Casimir inequalities for the spin-½ Heisenberg diamond chain with bonds between its nodes

Each cell n ∈ ℤ has spins aₙ, bₙ and cₙ of length ½ (ħ = 1), and

H = Σₙ [aₙ·bₙ + aₙ·cₙ + bₙ·aₙ₊₁ + cₙ·aₙ₊₁ + bₙ·cₙ + aₙ·aₙ₊₁].

Bound the ground-state energy per cell, e, in exact rationals by adding angular momenta.

Bounds and percentage ranges are rounded outwards (lower ends down, upper ends up), but a fraction's decimal after ≈ is rounded to the nearest. The gap and percentages come from the printed bounds.

Averaged over n, let x = ⟨aₙ·bₙ + aₙ·cₙ + bₙ·aₙ₊₁ + cₙ·aₙ₊₁⟩/4, y = ⟨bₙ·cₙ⟩ and z = ⟨aₙ·aₙ₊₁⟩, so that e = 4x + y + z. A block here is two groups of spins, with one coupling inside each and one between them. The pairs in a group of total length A add up to [A(A + 1) − Σs(s + 1)]/2, and groups of lengths A ≥ B have a scalar product in [−B(A + 1), AB]. A block's lowest level, averaged over its images under the lattice's symmetries, is a linear inequality on the means, and a linear program combines these.

Single bonds give x ≥ −3/4, y ≥ −3/4 and z ≥ −3/4, so e ≥ −3 − 3/4 − 3/4 = −9/2 = −4.5.

Blocks of three spins:
- (a₁ + b₁ + c₁)² ≥ 3/4 (spin ½ or more) puts its three pairs' sum at or above (3/4 − 3×3/4)/2, so 2x + y ≥ −3/4 (the last optimum had −9/4).
- (a₁ + b₁ + a₂)² ≥ 3/4 (spin ½ or more) puts its three pairs' sum at or above (3/4 − 3×3/4)/2, so 2x + z ≥ −3/4 (was −9/4).
Then e = (2x + y) + (2x + z) ≥ −3/4 − 3/4 = −3/2 = −1.5. An optimal point is x = −1/8, y = −1/2, z = −1/2. Such blocks of four, five or six gain nothing in x, y and z alone.

Bring in the uncoupled p = ⟨bₙ·cₙ₊₁ + cₙ·bₙ₊₁⟩/2, q = ⟨bₙ·bₙ₊₁ + cₙ·cₙ₊₁⟩/2 and r = ⟨aₙ·bₙ₊₁ + aₙ·cₙ₊₁ + bₙ·aₙ₊₂ + cₙ·aₙ₊₂⟩/4, which must cancel in the end:
- With a₁ + b₁ + c₁ + b₂ + c₂ of length ½, 3/2 or 5/2, 3 a₂·(a₁ + b₁ + c₁ + b₂ + c₂) + a₁·b₁ + a₁·c₁ + a₁·b₂ + a₁·c₂ + b₁·c₁ + b₁·b₂ + b₁·c₂ + c₁·b₂ + c₁·c₂ + b₂·c₂ is at least −9/4 − 3/2 = −15/4, −15/4 + 0 = −15/4 or −21/4 + 5/2 = −11/4, so 14x + 2y + 3z + 2p + 2q + 2r ≥ −15/4.
- With b₁ + c₁ + a₂ of length ½ or 3/2, (a₁ + a₃)·(b₁ + c₁ + a₂) + b₁·c₁ + b₁·a₂ + c₁·a₂ is at least −1 − 3/4 = −7/4 or −5/2 + 3/4 = −7/4, so 4x + y + 2z + 2r ≥ −7/4.
- With a₁ + b₁ + c₁ and b₂ + c₂ of lengths (½, 0), (½, 1), (3/2, 0) or (3/2, 1), −6 (b₂ + c₂)·(a₁ + b₁ + c₁) + 4 (a₁·b₁ + a₁·c₁ + b₁·c₁) + 3 b₂·c₂ is at least 0 − 3 − 9/4 = −21/4, −3 − 3 + 3/4 = −21/4, 0 + 3 − 9/4 = 3/4 or −9 + 3 + 3/4 = −21/4, so 8x + 7y − 12p − 12q − 12r ≥ −21/4.
- With b₂ + c₂ of length 0 or 1, −2 a₁·(b₂ + c₂) + b₂·c₂ is at least 0 − 3/4 = −3/4 or −1 + 1/4 = −3/4, so y − 4r ≥ −3/4.
Then e = (1/15)(2x + y) + (1/5)(14x + 2y + 3z + 2p + 2q + 2r) + (1/5)(4x + y + 2z + 2r) + (1/30)(8x + 7y − 12p − 12q − 12r) + (1/10)(y − 4r) ≥ −1/20 − 3/4 − 7/20 − 7/40 − 3/40 = −7/5 = −1.4. An optimal point is x = −1/10, y = −11/20, z = −9/20, p = −1/4, q = 1/4, r = 1/20.

Bring in the uncoupled t = ⟨aₙ·aₙ₊₂⟩, which must cancel in the end:
- With a₁ + b₁ + c₁ + b₂ + a₃ of length ½, 3/2 or 5/2, 3 a₂·(a₁ + b₁ + c₁ + b₂ + a₃) + a₁·b₁ + a₁·c₁ + a₁·b₂ + a₁·a₃ + b₁·c₁ + b₁·b₂ + b₁·a₃ + c₁·b₂ + c₁·a₃ + b₂·a₃ is at least −9/4 − 3/2 = −15/4, −15/4 + 0 = −15/4 or −21/4 + 5/2 = −11/4, so 12x + y + 6z + p + q + 3r + t ≥ −15/4.
- With a₁ + b₁ + c₁ and b₂ + c₂ + a₃ of lengths (½, ½), (½, 3/2), (3/2, ½) or (3/2, 3/2), −3 (a₁ + b₁ + c₁)·(b₂ + c₂ + a₃) + a₁·b₁ + a₁·c₁ + b₁·c₁ + 3 (b₂·c₂ + b₂·a₃ + c₂·a₃) is at least −3/4 − 3/4 − 9/4 = −15/4, −9/4 − 3/4 + 9/4 = −3/4, −9/4 + 3/4 − 9/4 = −15/4 or −27/4 + 3/4 + 9/4 = −15/4, so 8x + 4y − 6p − 6q − 12r − 3t ≥ −15/4.
Then e = (5/9)(2x + y) + (1/15)(14x + 2y + 3z + 2p + 2q + 2r) + (2/15)(12x + y + 6z + p + q + 3r + t) + (2/45)(8x + 4y − 6p − 6q − 12r − 3t) ≥ −5/12 − 1/4 − 1/2 − 1/6 = −4/3 ≈ −1.3333. An optimal point is x = −1/6, y = −5/12, z = −1/4, p = 5/24, q = −5/24, r = 1/12, t = −1/12.

All two-group blocks of up to six among seven consecutive spins (ordered a₁, b₁, c₁, a₂, …), with 9 unknowns, stay at −4/3. The uncoupled p, q, r and t were picked with hindsight, by trying subsets of the means in this program's certificate.

From above, take products of blocks in which two groups at full length are coupled to their least total spin. The projection theorem gives the moments, and a bond between blocks has their product. Periods of 1, 2 and 3 cells were searched.
- Single spins, repeated every cell: point a₁ up and b₁, c₁ down. Then x = −1/4, y = 1/4 and z = 1/4, so e ≤ −1/2 = −0.5.
- Pairs, repeated every two cells: couple a₁ with b₁ to a singlet, so that ⟨a₁·b₁⟩ = −3/4; likewise c₁ with a₂; likewise b₂ with c₂. Then x = (−2×3/4 + 6×0)/8 = −3/16, y = (0 − 3/4)/2 = −3/8 and z = 0, so e ≤ −9/8 = −1.125.
- Up to four spins: nothing lower was found.

Numerically, locally translation-invariant density matrices on 11 spins certify e ≥ −1.25001 (0.8 s for the best cluster tried), and a matrix-product state of bond dimension 32 certifies e ≤ −1.193 (3 s). The gap between the rational bounds −4/3 and −9/8 is 0.20833, about 17% of |e| ≈ 1.193. By the numerical bounds, the rational lower bound's own error is 39 to 68% of that gap.

The matrix-product state has x = 0.000, y = −0.750, z = −0.443, p = 0.000, q = 0.000, r = 0.000 and t = 0.182 (uncertified). Its excess over −4/3, which includes its own error, is the sum of each inequality's slack times its multiplier:

inequality | slack | multiplier | product
2x + y ≥ −3/4 | 0.000 | 5/9 | 0.000
14x + 2y + 3z + 2p + 2q + 2r ≥ −15/4 | 0.921 | 1/15 | 0.061
12x + y + 6z + p + q + 3r + t ≥ −15/4 | 0.524 | 2/15 | 0.070
8x + 4y − 6p − 6q − 12r − 3t ≥ −15/4 | 0.204 | 2/45 | 0.009

These products, from the rounded means, add up to 0.140.

With coupling J on the z bonds, e = 4x + y + Jz. Keep to coupled pairs. Other blocks then matter too:
- a₂·(b₁ + c₁ + b₂ + c₂) ≥ −½×(2 + 1), so x ≥ −3/8.
- a₂·(a₁ + a₃) ≥ −½×(1 + 1), so z ≥ −1/2.

J | optimal x, y, z | e ≥
0 to 1 | −3/8, 0, 0 | −3/2
1 to 4 | −1/8, −1/2, −1/2 | −1 − (1/2)J